How much frustration a ferromagnet on a five-coordinated tetragonal net survives, J = (J₁, −1, −1)

Spins 1/2 sit on an infinite five-coordinated tetragonal net. Its 3D cell has eight sites (A1 to A8), and A3(0,0,1) is A3 shifted by (0,0,1) cells. Each cell's 20 bonds form three symmetry classes:
class 1, J₁ > 0: A1–A7, A2–A3, A4–A5, A6–A8 (making dimers)
class 2, J₂ = −1: A1–A2, A1–A3(0,0,1), A2–A7(0,0,−1), A3–A7, A4–A6(0,0,1), A4–A8, A5–A6, A5–A8(0,0,1) (making chains)
class 3, J₃ = −1: A1–A6(0,1,0), A1–A6(0,1,1), A2–A5(−1,1,0), A2–A5(−1,1,−1), A3–A4, A3–A4(0,0,−1), A7–A8(−1,0,0), A7–A8(−1,0,1) (making chains)
H = Σ J Sᵢ·Sⱼ counts each bond once, with ħ = 1. Bound J₁*, the largest J₁ at which the fully polarized state is a ground state.

Bounds are rounded outwards (lower ones down, upper ones up), and a tiny safety margin can shift even round values. Gaps and percentages come from the printed bounds.

Let p₁, p₂, p₃ average the singlet projector Π = 1/4 − S·S by class. A cell's energy exceeds the polarized state's by −4J₁p₁ + 8p₂ + 8p₃. Three spins obey aΠ₁₂ + bΠ₂₃ ≥ Π₁₃/(1/a + 1/b) for a, b > 0, like conductances in series. The path A1–A6(0,1,1)–A1(0,0,1)–A2(0,0,1)–A7 spans a class-1 bond. Sharing each ferromagnetic coupling among that path's symmetry copies gives 1 to each of its two class-2 bonds and 1 to each of its two class-3 bonds. So J₁* ≥ 1/(2 × 1 + 2 × 1) = 1/4.

To test magnons of long wavelength, tilt the spins by small angles proportional to u = 0, 0, 0, 0, 1, 1, 0, 0 on A1, A2, A3, A4, A5, A6, A7, A8, growing by 0, −1 and 0 per cell along the axes. A bond's Π is then proportional to (Δu)², and by class Σ(Δu)² is 2 × 1² = 2, 2 × 1² = 2 and 0. So J₁* ≤ 2/2 = 1.

This optimized state lies below the polarized one for J₁ over its entry, by interval arithmetic.
state | J₁* ≤
one magnon, with Bloch phases (180°, 180°, 90°) per cell | 0.586
A search for compact bound states of two, three or four magnons found none that beats one magnon.

Spread the coefficients of −4J₁p₁ + 8p₂ + 8p₃ over a cluster to make an operator W, perhaps with added terms whose weights cancel over equivalent places. If W ≥ 0, then summing its symmetry copies shows that no state lies below the polarized one, so J₁* ≥ J₁. Here are six of 50 clusters tried with tuned weights, each the best trade-off of bound and simplicity in its size range, except IV, picked as a weaker contrast:
I, A1 with two of its five neighbours and four further sites: A1, A2, A3(0,0,1), A3, A2(0,0,1), A4, A5(−1,1,0)
II, a class-1 bond with four of its eight neighbours and two further sites: A1, A7, A2, A3, A2(0,0,1), A3(0,0,1), A4, A5(−1,1,0)
III, a square with seven of its twelve neighbours: A1, A2, A3, A7, A1(0,0,−1), A7(0,0,−1), A6(0,1,0), A2(0,0,1), A3(0,0,1), A4, A5(−1,1,0)
IV, a class-1 bond with four of its eight neighbours and six further sites: A1, A7, A2, A3, A2(0,0,1), A3(0,0,1), A4, A5(−1,1,0), A1(0,0,1), A1(0,0,−1), A7(0,0,1), A7(0,0,−1)
V, a square with nine of its twelve neighbours: A1, A2, A3, A7, A1(0,0,−1), A7(0,0,−1), A6(0,1,0), A2(0,0,1), A3(0,0,1), A4, A5(−1,1,0), A8(−1,0,0), A4(0,0,−1)
VI, a square with ten of its twelve neighbours: A1, A2, A3, A7, A1(0,0,−1), A7(0,0,−1), A6(0,1,0), A2(0,0,1), A3(0,0,1), A4, A5(−1,1,0), A8(−1,0,0), A4(0,0,−1), A6(0,1,1)
The table has the best J₁ at which a search by Newton's method certified each, to 0.001, with the number of free weights in brackets.
cluster | sites | equal weights | tuned weights | added pair terms | added four-site terms | gap relative to 0.586 | seconds
I | 7 | 0.249 | 0.249 (1) | 0.351 (3) | 0.351 (13) | 40% | 0.3
II | 8 | 0.350 | 0.351 (1) | none free | none free | 40% | 0.9
III | 11 | 0.348 | 0.383 (13) | 0.386 (40) | not run | 34% | 25
IV | 12 | 0.238 | 0.366 (3) | 0.384 (6) | not run | 34% | 3
V | 13 | 0.355 | 0.391 (16) | 0.413 (60) | not run | 30% | 59
VI | 14 | 0.353 | 0.395 (7) | 0.422 (30) | not run | 28% | 29

At J₁ = 0.39, number the sites of VI from 1 to 14 and share out these weights evenly:
Π, class 1, total −1.56: −1.16 over 1–4, 2–3; −0.4 over 5–6, 8–9
Π, class 2, total 8: 3.9 over 1–2, 3–4; 2.2 over 1–9, 3–5; 1.9 over 2–6, 4–8
Π, class 3, total 8: 2.1 over 1–7, 3–10; 0.5 over 1–14, 3–13; 1.8 over 2–11, 4–12; 2 over 5–7, 9–10; 1.6 over 6–12, 8–11
Interval Cholesky factorization proves W ≥ 0.012 outside the polarized multiplet, where it vanishes, so J₁* ≥ 0.39. The table's 0.395 comes from a separate certificate at that J₁, with the weights tuned to seven decimals.

The best lower bound is the table's entry for VI with added pair terms, whose certificate isn't printed. So 0.422 ≤ J₁* ≤ 0.586. Cluster VI closes 51% of the distance from 0.25 to 0.586. No state tried beats the single magnon's 0.586, but the bounds leave room for one.